A random-field ferromagnet on the triangular lattice, repeating every 9 sites

The infinite triangular lattice consists of the integer points (x, y), with metric R² = x² + xy + y². Spins σ = ±1 have H = −Σ J σσ′ − Σ η σ, with bonds on the pairs at R² = 1. The couplings have periods (3,0) and (0,3). Counting x from 0 along each row, the rows y = 0 to 2 of a cell are abc, def, ghi. Two letters name a bond, which may cross into the next cell. Unless listed, J = 1 and η = 0.

Sample 1: η = −4 on e, i; η = 4 on h; η = −5 on a; η = 5 on g; η = 6 on c, d.
Sample 2: η = 2 on c; η = −4 on h; η = −5 on b; η = 5 on g.
Sample 3: η = 2 on h; η = −5 on e; η = 6 on c.
Sample 4: η = −3 on b; η = 4 on e; η = −5 on a, c, f; η = 6 on d.

Bound each sample's ground-state energy per cell, E₀, over all configurations of the infinite lattice.

Per cell, E = −S + 2W, where S is the sum of the strengths |J| and |η|, and W is that sum over the broken (positive) terms. A path of bonds between opposite fields, written [a…b], must break a bond or an end's field. If such paths are weighted so that those through each term add to at most its strength, their total weight is at most W. Those tried here repeat no letter and have at most 6 terms.

Sample 1 has S = 61. Its shortest candidates have 3 terms ([ac], [ad], [ag], [ah], [ce], [ci], [de], [di], [eg], [eh], [gi], [hi]), and the best weights give W ≥ 12. Breaking ac, ad, ag, ah, ce, ci, de, di, eg, eh, gi, hi in every cell would pay for these, but gives [afc] no break. Allowing up to 4 terms (48 candidates) gives 13.
The certificate puts weight 1 on [ad], [ag], [ah], [ac], [ci], [ce], [di], [de], [eh], [eg], [gi], [hi], [abd]. So E₀ ≥ −61 + 2·13 = −35.
Setting σ = +1 on the whole cell breaks a, e, i (a single letter is a field), so W = 13 and E₀ = −35. The shortest paths proved 92% of W. A ground state can break terms with spare strength only at zero density, and here these are af, bc, be, bh, bi, cf, cg, df, dg, ef, fh, fi, gh, c, d, g, h.

Sample 2 has S = 43. Its shortest candidates have 3 terms ([bc], [gh]), and the best weights give W ≥ 2. Breaking bc, gh in every cell would pay for these, but gives [bec] no break. Allowing up to 4 terms (20 candidates) gives 7.
The certificate puts weight 1 on [bc], [gh], [big], [bdg], [cfh], [gah], [geh]. So E₀ ≥ −43 + 2·7 = −29.
Setting σ = −1 on the whole cell breaks c, g, so W = 7 and E₀ = −29. The shortest paths proved 29% of W. Strength is spare on ab, ac, ad, af, be, bh, ce, cg, ci, de, df, di, ef, fi, hi, b.

Sample 3 has S = 40. Its shortest candidates have 3 terms ([ce], [eh]), and the best weights give W ≥ 2. Breaking ce, eh in every cell would pay for these, but gives [cfe] no break. Allowing up to 4 terms (8 candidates) gives 5.
The certificate puts weight 1 on [ce], [eh], [cfe], [cbe], [egh]. So E₀ ≥ −40 + 2·5 = −30.
Setting σ = +1 on the whole cell breaks e, so W = 5 and E₀ = −30. The shortest paths proved 40% of W. Strength is spare on ab, ac, ad, af, ag, ah, bd, bh, bi, cg, ci, de, df, dg, di, fh, fi, gi, hi, c.

Sample 4 has S = 55. Its shortest candidates have 3 terms ([ad], [bd], [be], [ce], [df], [ef]), and the best weights give W ≥ 6. Breaking ad, bd, be, ce, df, ef in every cell would pay for these, but gives [agd] no break. Allowing up to 4 terms (36 candidates) gives 10.
The certificate puts weight 1 on [ad], [be], [bd], [df], [ef], [age], [cgd], [ced], [dif], [ehf]. So E₀ ≥ −55 + 2·10 = −35.
Setting σ = +1 only on d breaks ad, bd, de, df, dg, di, e, so W = 10 and E₀ = −35. The shortest paths proved 60% of W. Strength is spare on ab, ac, af, ah, bc, bh, bi, cf, ci, gh, gi, hi, a, b, c, f.

All this took 0.07 s.